5 to 45 fermions held together by an exponential well in two dimensions

N identical fermions move in the two-dimensional continuum at zero total momentum, with H = Σpᵢ²/2m + Σv(rᵢⱼ) over all pairs and v(r) = −4 exp(−r). Units are ħ = m = 1. They have three spin states. Bound the bottom E of the spectrum when these hold 2 + 2 + 1, 4 + 4 + 3, 7 + 7 + 7 or 15 + 15 + 15 particles.

Bounds are rounded outwards (lower ones down, upper ones up), with each boson energy in the summary rounded up. Gaps come from the printed numbers.

Pairs. At zero total momentum H is the sum over pairs of ap² + v with a = 2/N (Hall–Post), so an even pair is above that operator's lowest even level, and an odd pair above its lowest odd one (0 if there is none). Even pairs outnumber odd ones by at most Σ(column − row) over the Young diagram whose columns are the spin populations.
Stars. H is also half the sum, over each choice of a central particle, of the others moving independently around it in ap² + v with a = 1/(N − 1) (Lévy-Leblond). They must fill its levels by Pauli's rule. Let Fₙ be the sum of the lowest n states; labels such as 1p count the levels within a partial wave. A spin state with n particles then contributes [(N − n)Fₙ + nFₙ₋₁]/2.
Upper bounds come from determinants of oscillator orbitals, the lowest being exp(−r²/2s), filled in the order x, y, xx, xy, …. With Q quanta, their internal kinetic energy is (Q + (N − 1))/2s, and their potential energy is a sum of Talmi integrals Iₖ, the means of v in the densities r²ᵏ exp(−r²/2s). As v is concave in r², any tangent α + λr² lies above it, and that solvable problem bounds E from the same side (envelope theory).

N = 2 + 2 + 1. At a = 2/5 the even and odd levels are at least −1.500 and −0.433. The diagram gives 2, so at least 4 of the 10 pairs are odd, and E ≥ 6 × (−1.500) + 4 × (−0.433) ≥ −10.74. At a = 1/4 the lowest states are at or above −1.776 (1s) and −0.736 (1p ×2), so E ≥ 3 F₂ + 4 F₁ = 3 × (−2.512) + 4 × (−1.776) ≥ −14.64. The determinant has Q = 2 and ⟨H⟩ = 3/s + (23/4)I₀ + (7/2)I₁ + (3/4)I₂. At s = 0.465, I₀, I₁, … ≈ −1.86359, −1.22867, −0.895306, so ⟨H⟩ ≈ 6.452 − 15.687 and E ≤ −9.23. The tangent at r = 1.11 has α ≈ −2.050 and λ ≈ 0.5938, so E ≤ 10α + 6√(10λ) ≤ −5.87.

N = 4 + 4 + 3. At a = 2/11 the even and odd levels are at least −1.953 and −0.949. The diagram gives −5, so at least 30 of the 55 pairs are odd, and E ≥ 25 × (−1.953) + 30 × (−0.949) ≥ −77.3. At a = 1/10 the lowest states are at or above −2.261 (1s), −1.348 (1p ×2) and −0.907 (2s), so E ≥ 7 F₄ + 8 F₃ + 1.5 F₂ = 7 × (−5.864) + 8 × (−4.957) + 1.5 × (−3.609) ≥ −86.2. The determinant has Q = 10 and ⟨H⟩ = 10/s + (1257/64)I₀ + (403/16)I₁ + (75/32)I₂ + (99/16)I₃ + (105/64)I₄. At s = 0.278, I₀, I₁, … ≈ −2.1836, −1.5789, −1.2351, −1.0058, −0.84011, so ⟨H⟩ ≈ 35.97 − 93.15 and E ≤ −57.1. The tangent at r = 0.995 has α ≈ −2.215 and λ ≈ 0.7432, so E ≤ 55α + 20√(22λ) ≤ −40.9.

N = 7 + 7 + 7. At a = 2/21 the even and odd levels are at least −2.284 and −1.380. The diagram gives −42, so at least 126 of the 210 pairs are odd, and E ≥ 84 × (−2.284) + 126 × (−1.380) ≥ −365.8. At a = 1/20 the lowest states are at or above −2.573 (1s), −1.781 (1p ×2), −1.355 (2s), −1.214 (1d ×2) and −0.942 (2p ×2), so E ≥ 21 F₇ + 10.5 F₆ = 21 × (−10.860) + 10.5 × (−9.918) ≥ −332.2. The determinant has Q = 33 and ⟨H⟩ = 26.5/s + ⟨V⟩. At s = 0.193, ⟨H⟩ ≈ 137.3 − 367.2 and E ≤ −229.9. The tangent at r = 0.954 has α ≈ −2.2757 and λ ≈ 0.80754, so E ≤ 210α + 53√(42λ) ≤ −169.2.

N = 15 + 15 + 15. At a = 2/45 the even and odd levels are at least −2.621 and −1.850. The diagram gives −270, so at least 630 of the 990 pairs are odd, and E ≥ 360 × (−2.621) + 630 × (−1.850) ≥ −2110. At a = 1/44 the lowest states are at or above −2.870 (1s), −2.216 (1p ×2), −1.834 (2s), −1.724 (1d ×2), −1.455 (2p ×2), −1.330 (1f ×2), −1.197 (3s), −1.131 (2d ×2) and −1.004 (1g ×2), so E ≥ 45 F₁₅ + 22.5 F₁₄ = 45 × (−23.621) + 22.5 × (−22.617) ≥ −1572. The determinant has Q = 120 and ⟨H⟩ = 82/s + ⟨V⟩. At s = 0.127, ⟨H⟩ ≈ 646 − 1780 and E ≤ −1134. The tangent at r = 0.919 has α ≈ −2.3289 and λ ≈ 0.86816, so E ≤ 990α + 164√(90λ) ≤ −855.

Summary. The first bound puts every pair in the even level. The gap is between the best lower bound and the upper one, relative to the size of the lower bound.
N | no Pauli rule | parity | stars | upper bound | gap
2 + 2 + 1 | −15.00 | −10.74 | −14.64 | −9.23 | 14% (parity)
4 + 4 + 3 | −107.5 | −77.3 | −86.2 | −57.1 | 26% (parity)
7 + 7 + 7 | −479.7 | −365.8 | −332.2 | −229.9 | 31% (stars)
15 + 15 + 15 | −2595 | −2110 | −1572 | −1134 | 28% (stars)
Subtracting the energy of a Gaussian state of as many bosons proves that antisymmetry costs at least −10.74 + 14.72 = 3.98 for N = 5, −77.3 + 106.4 = 29.1 for N = 11, −332.2 + 476.8 = 144.6 for N = 21 and −1572 + 2585 = 1013 for N = 45.